H₄³⁺ as an irregular cluster: a lower bound from the local energy of a combination of Slater functions

An electron moves around these fixed nuclei, with positions (x, y, z) in bohr:
  1: charge 1 at (0.3, −2.2, −0.8)
  2: charge 1 at (3.8, 1, 0.2)
  3: charge 1 at (−2.3, 1.4, −1.2)
  4: charge 1 at (−1.7, −0.1, 1.8)
E is the ground-state energy. In atomic units, without the constant repulsion between the nuclei, H = −∇²/2 + V, where V is the sum over the nuclei of −(charge)/(distance from the nucleus). Write Δ for ∇².
A variational calculation with many Gaussians gives E ≈ −1.3098 (computed). The task is to prove a lower bound without a basis set.

Terms that are alike share a coefficient, and are written as sums:
  Σ is over all the nuclei
  Σ_B is over nucleus 2
  Σ_D is over nucleus 4
  Σ_K is over the pair (3, 4), 3.4 apart
  Σ_L is over the pair (1, 4), 3.9 apart
  Σ_M is over the pair (1, 3), 4.5 apart
  Σ_N is over the pair (1, 2), 4.8 apart
  Σ_O is over the pair (2, 4), 5.8 apart
  Σ_P is over the pair (2, 3), 6.3 apart
  Σ_U is over the triple (1, 2, 4)
Inside a sum, a, b and d are the electron's distances from the first, second and third nucleus. So |∇a| = 1 and Δa = 2/a, and c = ∇a·∇b is the cosine of the angle between the directions to the two nuclei. Also r² = x² + y² + z².

For a positive function P, which may have cusps but no kink across a surface, the local energy of φ = P is
  W = Hφ/φ = V − ΔP/(2P).
For any state ψ, integration by parts gives ⟨ψ|H − W|ψ⟩ = ∫|∇ψ − ψ∇φ/φ|²/2 ≥ 0, so E ≥ inf W (Barta's inequality). If P is a linear combination of fixed functions, W ≥ a given bound is one linear constraint on the coefficients for each point, so the best bound comes from linear programs, and needs no integrals. Only a few constraints are active. Adding a multiple of f to P changes W at the rate ((V − W)f − Δf/2)/P. The sum of these rates, weighted by the active constraints' Lagrange multipliers, is the rate at which the best bound starts to change, so it gives the coefficient's sign. The exception is an f that outgrows P far away, as a negative coefficient would then make P negative. Limits are for ε → 0⁺. Where W diverges, the constraint is that its leading coefficient is not negative, and the rates are those of that coefficient. The rates use the printed coefficients. Multipliers and optimized values are only computed. The multipliers add up to 1, apart from those where W diverges, and negligible ones are left out. “Proved” means that P > 0 and W ≥ the bound were verified for all configurations by interval arithmetic on boxes, with 1/r as a coordinate far away, and with each pole bounded through its coefficient. Proved bounds are rounded down, and the gaps and their percentages come from the bounds and E as printed.

Far away, W tends to −k²/2 if P falls off as exp(−kr), so the bound can only approach E if k ≤ √(−2E) ≈ 1.62. Start with equal orbitals on all the nuclei, P = Σ(exp(−1.4a)). At a nucleus, W has a pole with coefficient 1.4/P minus the charge. For one nucleus of each kind:
  nucleus 1: P ≈ 1.007, coefficient 0.390
  nucleus 2: P ≈ 1.002, coefficient 0.397
  nucleus 3: P ≈ 1.011, coefficient 0.385
  nucleus 4: P ≈ 1.013, coefficient 0.382
No pole is negative, and E ≥ −1.88 is proved, which leaves a gap of 0.57 to the computed E. W is lowest at (−0.8, −0.2, −0.2), 2.2 from nucleus 4, which is constraint (1).

Each new term comes from a scan of simple ones, with exponents and constants sized from the variational calculation. Every candidate in turn is added, with all the coefficients roughly optimized, and is set aside if that fails or makes them very large. One of the rest is picked by how close its bound comes to the computed E, with a penalty for a long formula. The other candidates shown are sampled afterwards, favouring those that gain, but leaving out any that beat it or nearly tie. Pairs of the candidates shown are tried too, though some may be skipped. A pair is kept only if it looks clearly better than those tried that include the term picked and have no tiny coefficient. The search also tries dropping a term that it added earlier. These tries are reported only when they are adopted.

Round 1. About 210 candidates are tried for a term βf, including these:
  f = Σ_N(exp(−0.28a − 1.12b)), Δf = Σ_N((−0.56/a − 2.24/b + 0.0784(17 + 8c)) exp(−0.28a − 1.12b)).
  f = Σ_L(a² exp(−1.4b)), Δf = Σ_L((6 − 2.8a²/b + 1.96a² − 5.6ac) exp(−1.4b)). It outgrows P far away, so β ≥ 0.
  f = Σ_P((a + b) exp(−0.7a − 0.7b)), Δf = Σ_P((2/a − 1.4(a + b)/a + 2/b − 1.4(a + b)/b − 2.8(1 + c) + 0.98(1 + c)(a + b)) exp(−0.7a − 0.7b)). It outgrows P far away, so β ≥ 0.
  f = Σ_M((a + b)² exp(−0.7a − 0.7b)), Δf = Σ_M((4(a + b)/a − 1.4(a + b)²/a + 4(a + b)/b − 1.4(a + b)²/b + 4(1 + c) − 5.6(1 + c)(a + b) + 0.98(1 + c)(a + b)²) exp(−0.7a − 0.7b)). It outgrows P far away, so β ≥ 0.
  f = Σ_M(ab exp(−0.7a − 0.7b)), Δf = Σ_M((2a/b + 2b/a − 1.4a(2 + c) − 1.4b(2 + c) + 2c + 0.98ab(1 + c)) exp(−0.7a − 0.7b)). It outgrows P far away, so β ≥ 0.
With all the coefficients optimized again:
  f | rate at (1) | best β | bound
  Σ_N(exp(−0.28a − 1.12b)) | −0.000088 | no gain (meaning under about 1% of what is left to gain)
  Σ_L(a² exp(−1.4b)) | −2.3 | no gain
  Σ_P((a + b) exp(−0.7a − 0.7b)) | 0.23 | 5.8 | −1.68
  Σ_M((a + b)² exp(−0.7a − 0.7b)) | 4.2 | 0.33 | −1.62
  Σ_M(ab exp(−0.7a − 0.7b)) | 1.3 | 0.99 | −1.60
Keep Σ_M(ab exp(−0.7a − 0.7b)), so that P = Σ(exp(−1.4a)) + β Σ_M(ab exp(−0.7a − 0.7b)).
With β = 1, E ≥ −1.61 is proved, which leaves a gap of 0.30.
At the optimum, the active constraints are:
  (1) (−1.71, 0.37, 0.66), 1.2 from nucleus 4: multiplier 0.75
  (2) (−1.9, 0.8, −0.8), 0.82 from nucleus 3: multiplier 0.25

Round 2. About 210 candidates are tried for a term γf, including these:
  f = Σ_B(a² exp(−1.4a)), Δf = Σ_B((6 − 8.4a + 1.96a²) exp(−1.4a)).
  f = Σ_L((b − a) exp(−1.4b)), Δf = Σ_L((−2/a + 2/b − 5.6 + 2.8a/b − 1.96a + 1.96b + 2.8c) exp(−1.4b)).
  f = Σ_K(ab exp(−a − b)), Δf = Σ_K((2a/b + 2b/a − 4a − 4b + 2c + 2ab − 2ac − 2bc + 2abc) exp(−a − b)).
  f = Σ_N(exp(−0.7a − 0.7b)), Δf = Σ_N((−1.4/a − 1.4/b + 0.98(1 + c)) exp(−0.7a − 0.7b)).
With all the coefficients optimized again:
  f | rates at (1), (2) | weighted sum | best γ | bound
  Σ_B(a² exp(−1.4a)) | −0.015, −0.016 | −0.015 | no gain
  Σ_L((b − a) exp(−1.4b)) | 0.45, 0.077 | 0.36 | 0.13 | −1.569
  Σ_K(ab exp(−a − b)) | 0.15, 0.0050 | 0.11 | 0.55 | −1.556
  Σ_N(exp(−0.7a − 0.7b)) | −0.0024, −0.0024 | −0.0024 | no gain
Keep Σ_K(ab exp(−a − b)), so that P = Σ(exp(−1.4a)) + β Σ_M(ab exp(−0.7a − 0.7b)) + γ Σ_K(ab exp(−a − b)).
With γ = 0.5 and β = 0.7, E ≥ −1.56 is proved, which leaves a gap of 0.25.
At the optimum, the active constraints are:
  (1) (−0.19, −1.35, −0.32), 1.1 from nucleus 1: multiplier 0.8
  (2) (−1.3, −0.1, 0.8), 1.1 from nucleus 4: multiplier 0.2

Round 3. So far k = 1.4. Try other values in P = Σ(exp(−ka)) + β Σ_M(ab exp(−0.5ka − 0.5kb)) + γ Σ_K(ab exp(−a − b)), optimizing the coefficients for each:
  k = 1.1: −1.563
  k = 1.2: −1.535
  k = 1.4: −1.556
  k = 1.5: −1.571
  k = 1.6: −1.622
Keep k = 1.2, so that P = Σ(exp(−1.2a)) + β Σ_M(ab exp(−0.6a − 0.6b)) + γ Σ_K(ab exp(−a − b)).
With γ = 0.4 and β = 0.32, E ≥ −1.54 is proved, which leaves a gap of 0.23.
At the optimum, the active constraints are:
  (1) (−0.32, −1.16, −0.11), 1.4 from nucleus 1: multiplier 0.62
  (2) (−1.4, −0.1, 0.7), 1.1 from nucleus 4: multiplier 0.21
  (3) (−2, 0.9, −0.8), 0.71 from nucleus 3: multiplier 0.17

Round 4. About 200 candidates are tried for a term δf, including these:
  f = Σ_B(a exp(−1.2a)), Δf = Σ_B((2/a − 4.8 + 1.44a) exp(−1.2a)).
  f = y exp(−1.2√(5 + r²))/(5 + r²), Δf = (−6y/((5 + r²)√(5 + r²)) − 10y/(5 + r²)² + 1.44r²y/(5 + r²)² + 6r²y/((5 + r²)²√(5 + r²)) + 8r²y/(5 + r²)³) exp(−1.2√(5 + r²)).
  f = Σ_L(exp(−0.6a − 0.6b)), Δf = Σ_L((−1.2/a − 1.2/b + 0.72(1 + c)) exp(−0.6a − 0.6b)).
  f = Σ_P(ab exp(−a − b)), Δf = Σ_P((2a/b + 2b/a − 4a − 4b + 2c + 2ab − 2ac − 2bc + 2abc) exp(−a − b)).
  f = Σ_L((a + b) exp(−0.6a − 0.6b)), Δf = Σ_L((2/a − 1.2(a + b)/a + 2/b − 1.2(a + b)/b − 2.4(1 + c) + 0.72(1 + c)(a + b)) exp(−0.6a − 0.6b)).
With all the coefficients optimized again:
  f | rates at (1), (2), (3) | weighted sum | best δ | bound
  Σ_B(a exp(−1.2a)) | −0.016, −0.011, −0.0092 | −0.014 | no gain
  y exp(−1.2√(5 + r²))/(5 + r²) | −0.032, −0.00087, −0.0010 | −0.020 | −1.1 | −1.516
  Σ_L(exp(−0.6a − 0.6b)) | 0.15, 0.062, −0.026 | 0.10 | 0.79 | −1.490
  Σ_P(ab exp(−a − b)) | −0.0013, −0.0023, −0.0073 | −0.0025 | −1.7 | −1.531
  Σ_L((a + b) exp(−0.6a − 0.6b)) | 0.32, 0.13, −0.14 | 0.20 | 0.33 | −1.494
Keep Σ_L(exp(−0.6a − 0.6b)), so that P = Σ(exp(−1.2a)) + β Σ_M(ab exp(−0.6a − 0.6b)) + γ Σ_K(ab exp(−a − b)) + δ Σ_L(exp(−0.6a − 0.6b)).
With δ = 0.8, γ = 0.8 and β = 0.1, E ≥ −1.495 is proved, which leaves a gap of 0.19.
At the optimum, the active constraints are:
  (1) (−1.929, 0.869, −0.605), 0.88 from nucleus 3: multiplier 0.62
  (2) (1.4, 0.1, 0.1), 2.6 from nucleus 2: multiplier 0.27
  (3) (−0.4, −0.4, −0.5), 2.0 from nucleus 1: multiplier 0.11

Round 5. About 200 candidates are tried for a term ηf, including these:
  f = Σ_K(exp(−2a − 2b)), Δf = Σ_K((−4/a − 4/b + 8 + 8c) exp(−2a − 2b)).
  f = Σ_K(exp(−a − b)), Δf = Σ_K((−2/a − 2/b + 2 + 2c) exp(−a − b)).
  f = Σ_O(a² exp(−1.2b)), Δf = Σ_O((6 − 2.4a²/b + 1.44a² − 4.8ac) exp(−1.2b)).
  f = Σ_N((a − b)² exp(−0.6a − 0.6b)), Δf = Σ_N((4(a − b)/a − 1.2(a − b)²/a − 4(a − b)/b − 1.2(a − b)²/b + 4(1 − c) + 0.72(1 + c)(a − b)²) exp(−0.6a − 0.6b)).
With all the coefficients optimized again:
  f | rates at (1), (2), (3) | weighted sum | best η | bound
  Σ_K(exp(−2a − 2b)) | 0.0040, −0.0000076, −0.00025 | 0.0025 | 31 | −1.469
  Σ_K(exp(−a − b)) | 0.058, −0.0028, −0.0070 | 0.034 | 3.4 | −1.450
  Σ_O(a² exp(−1.2b)) | −2.2, −0.88, −1.6 | −1.8 | −0.0026 | −1.487
  Σ_N((a − b)² exp(−0.6a − 0.6b)) | −0.023, −0.96, 0.0042 | −0.27 | −0.17 | −1.485
Keep Σ_K(exp(−a − b)), so that P = Σ(exp(−1.2a)) + β Σ_M(ab exp(−0.6a − 0.6b)) + γ Σ_K(ab exp(−a − b)) + δ Σ_L(exp(−0.6a − 0.6b)) + η Σ_K(exp(−a − b)).
With η = 4, δ = 1.3, γ = 0.7 and β = 0.24, E ≥ −1.452 is proved, which leaves a gap of 0.14.
At the optimum, the active constraints are:
  (1) (−1.59, 0.72, −1.2), 0.98 from nucleus 3: multiplier 0.58
  (2) (−0.54, −0.27, −0.58), 2.1 from nucleus 1: multiplier 0.42
  (3) (ε − 1.7, −0.1, 1.8), on nucleus 4: the coefficient of 1/ε in W, multiplier 0.24

Round 6. About 200 candidates are tried for a term ζf, including these:
  f = Σ_O((b² − a²) exp(−4b)), Δf = Σ_O((8a²/b − 24b − 16a² + 16ac + 16b²) exp(−4b)).
  f = x exp(−2√(2 + r²)), Δf = (4r²x/(2 + r²) + 2r²x/((2 + r²)√(2 + r²)) − 10x/√(2 + r²)) exp(−2√(2 + r²)).
  f = Σ_M((a + b) exp(−0.6a − 0.6b)), Δf = Σ_M((2/a − 1.2(a + b)/a + 2/b − 1.2(a + b)/b − 2.4(1 + c) + 0.72(1 + c)(a + b)) exp(−0.6a − 0.6b)).
  f = Σ_K(exp(−0.96a − 0.24b)), Δf = Σ_K((−1.92/a − 0.48/b + 0.0576(17 + 8c)) exp(−0.96a − 0.24b)).
  f = Σ_M(exp(−0.6a − 0.6b)/(a + b)), Δf = Σ_M((−1.2/(a(a + b)) − 1.2/(b(a + b)) + 0.72(1 + c)/(a + b) − 2/(a(a + b)²) − 2/(b(a + b)²) + 2.4(1 + c)/(a + b)² + 4(1 + c)/(a + b)³) exp(−0.6a − 0.6b)).
  f = Σ_B(a² exp(−2a)), Δf = Σ_B((6 − 12a + 4a²) exp(−2a)).
  f = Σ_L(exp(−1.2a − 0.6b)), Δf = Σ_L((−2.4/a − 1.2/b + 1.8 + 1.44c) exp(−1.2a − 0.6b)).
With all the coefficients optimized again:
  f | rates at (1), (2), (3) | weighted sum | best ζ | bound
  Σ_O((b² − a²) exp(−4b)) | 0.0012, 0.0079, −77 | −18 | −0.00016 | −1.448
  x exp(−2√(2 + r²)) | 0.00081, −0.13, 0.0043 | −0.053 | no gain
  Σ_M((a + b) exp(−0.6a − 0.6b)) | 0.078, 0.23, −0.069 | 0.13 | 0.33 | −1.430
  Σ_K(exp(−0.96a − 0.24b)) | 0.086, −0.0078, −0.022 | 0.041 | 0.74 | −1.440
  Σ_M(exp(−0.6a − 0.6b)/(a + b)) | 0.020, 0.021, −0.0013 | 0.020 | 3.7 | −1.426
  Σ_B(a² exp(−2a)) | −0.0012, −0.0049, −0.00022 | −0.0028 | no gain
  Σ_L(exp(−1.2a − 0.6b)) | −0.0041, 0.0047, −0.0028 | −0.0011 | no gain
Keep Σ_M(exp(−0.6a − 0.6b)/(a + b)), so that P = Σ(exp(−1.2a)) + β Σ_M(ab exp(−0.6a − 0.6b)) + γ Σ_K(ab exp(−a − b)) + δ Σ_L(exp(−0.6a − 0.6b)) + η Σ_K(exp(−a − b)) + ζ Σ_M(exp(−0.6a − 0.6b)/(a + b)).
With ζ = 4, η = 4, δ = 2, γ = 0.2 and β = 0.3, E ≥ −1.429 is proved, which leaves a gap of 0.12.

Round 7. About 200 candidates are tried for a term κf, including these:
  f = Σ_P(b exp(−1.2a)), Δf = Σ_P((2/b − 2.4b/a + 1.44b − 2.4c) exp(−1.2a)).
  f = Σ_K(ab exp(−0.6a − 0.6b)), Δf = Σ_K((2a/b + 2b/a − 1.2a(2 + c) − 1.2b(2 + c) + 2c + 0.72ab(1 + c)) exp(−0.6a − 0.6b)).
  f = Σ_O(exp(−0.6a − 0.6b)/(a + b)), Δf = Σ_O((−1.2/(a(a + b)) − 1.2/(b(a + b)) + 0.72(1 + c)/(a + b) − 2/(a(a + b)²) − 2/(b(a + b)²) + 2.4(1 + c)/(a + b)² + 4(1 + c)/(a + b)³) exp(−0.6a − 0.6b)).
  f = Σ_M(b² exp(−1.2a)), Δf = Σ_M((6 − 2.4b²/a + 1.44b² − 4.8bc) exp(−1.2a)).
  f = Σ_U(exp(−0.4a − 0.4b − 0.4d)).
  f = Σ_M((b − a) exp(−1.2b)), Δf = Σ_M((−2/a + 2/b − 4.8 + 2.4a/b − 1.44a + 1.44b + 2.4c) exp(−1.2b)).
  f = Σ_N(exp(−1.2b)/(2 + a)), Δf = Σ_N((−2.4/(b(2 + a)) + 1.44/(2 + a) − 2/(a(2 + a)²) + 2.4c/(2 + a)² + 2/(2 + a)³) exp(−1.2b)).
With all the coefficients optimized again:
  f | best κ | bound
  Σ_P(b exp(−1.2a)) | −0.044 | −1.419
  Σ_K(ab exp(−0.6a − 0.6b)) | no gain
  Σ_O(exp(−0.6a − 0.6b)/(a + b)) | 10 | −1.405
  Σ_M(b² exp(−1.2a)) | no gain
  Σ_U(exp(−0.4a − 0.4b − 0.4d)) | 1.9 | −1.412
  Σ_M((b − a) exp(−1.2b)) | no gain
  Σ_N(exp(−1.2b)/(2 + a)) | 1.0 | −1.421
Keep Σ_O(exp(−0.6a − 0.6b)/(a + b)), so that P = Σ(exp(−1.2a)) + β Σ_M(ab exp(−0.6a − 0.6b)) + γ Σ_K(ab exp(−a − b)) + δ Σ_L(exp(−0.6a − 0.6b)) + η Σ_K(exp(−a − b)) + ζ Σ_M(exp(−0.6a − 0.6b)/(a + b)) + κ Σ_O(exp(−0.6a − 0.6b)/(a + b)).
With κ = 10, ζ = 6, η = 4, δ = 1.7, γ = 0.4 and β = 0.2, E ≥ −1.409 is proved, which leaves a gap of 0.099.

So far, P = Σ(exp(−1.2a)) + 0.2 Σ_M(ab exp(−0.6a − 0.6b)) + 0.4 Σ_K(ab exp(−a − b)) + 1.7 Σ_L(exp(−0.6a − 0.6b)) + 4 Σ_K(exp(−a − b)) + 6 Σ_M(exp(−0.6a − 0.6b)/(a + b)) + 10 Σ_O(exp(−0.6a − 0.6b)/(a + b))
gives E ≥ −1.409. The gap is 7.6% of the binding energy, −E.

The search went further. Those steps are left out, as each gained little or was not proved, but they did lead to a better bound. The best one proved is E ≥ −1.399, which leaves a gap of 0.089, and comes from
  P = Σ(exp(−1.2a)) + 0.23 Σ_M(ab exp(−0.6a − 0.6b)) + 0.6 Σ_K(ab exp(−a − b)) + 2.3 Σ_L(exp(−0.6a − 0.6b)) + 4 Σ_K(exp(−a − b)) + 6 Σ_M(exp(−0.6a − 0.6b)/(a + b)) + 10 Σ_O(exp(−0.6a − 0.6b)/(a + b)) − 0.1 Σ_D(a exp(−1.2a)).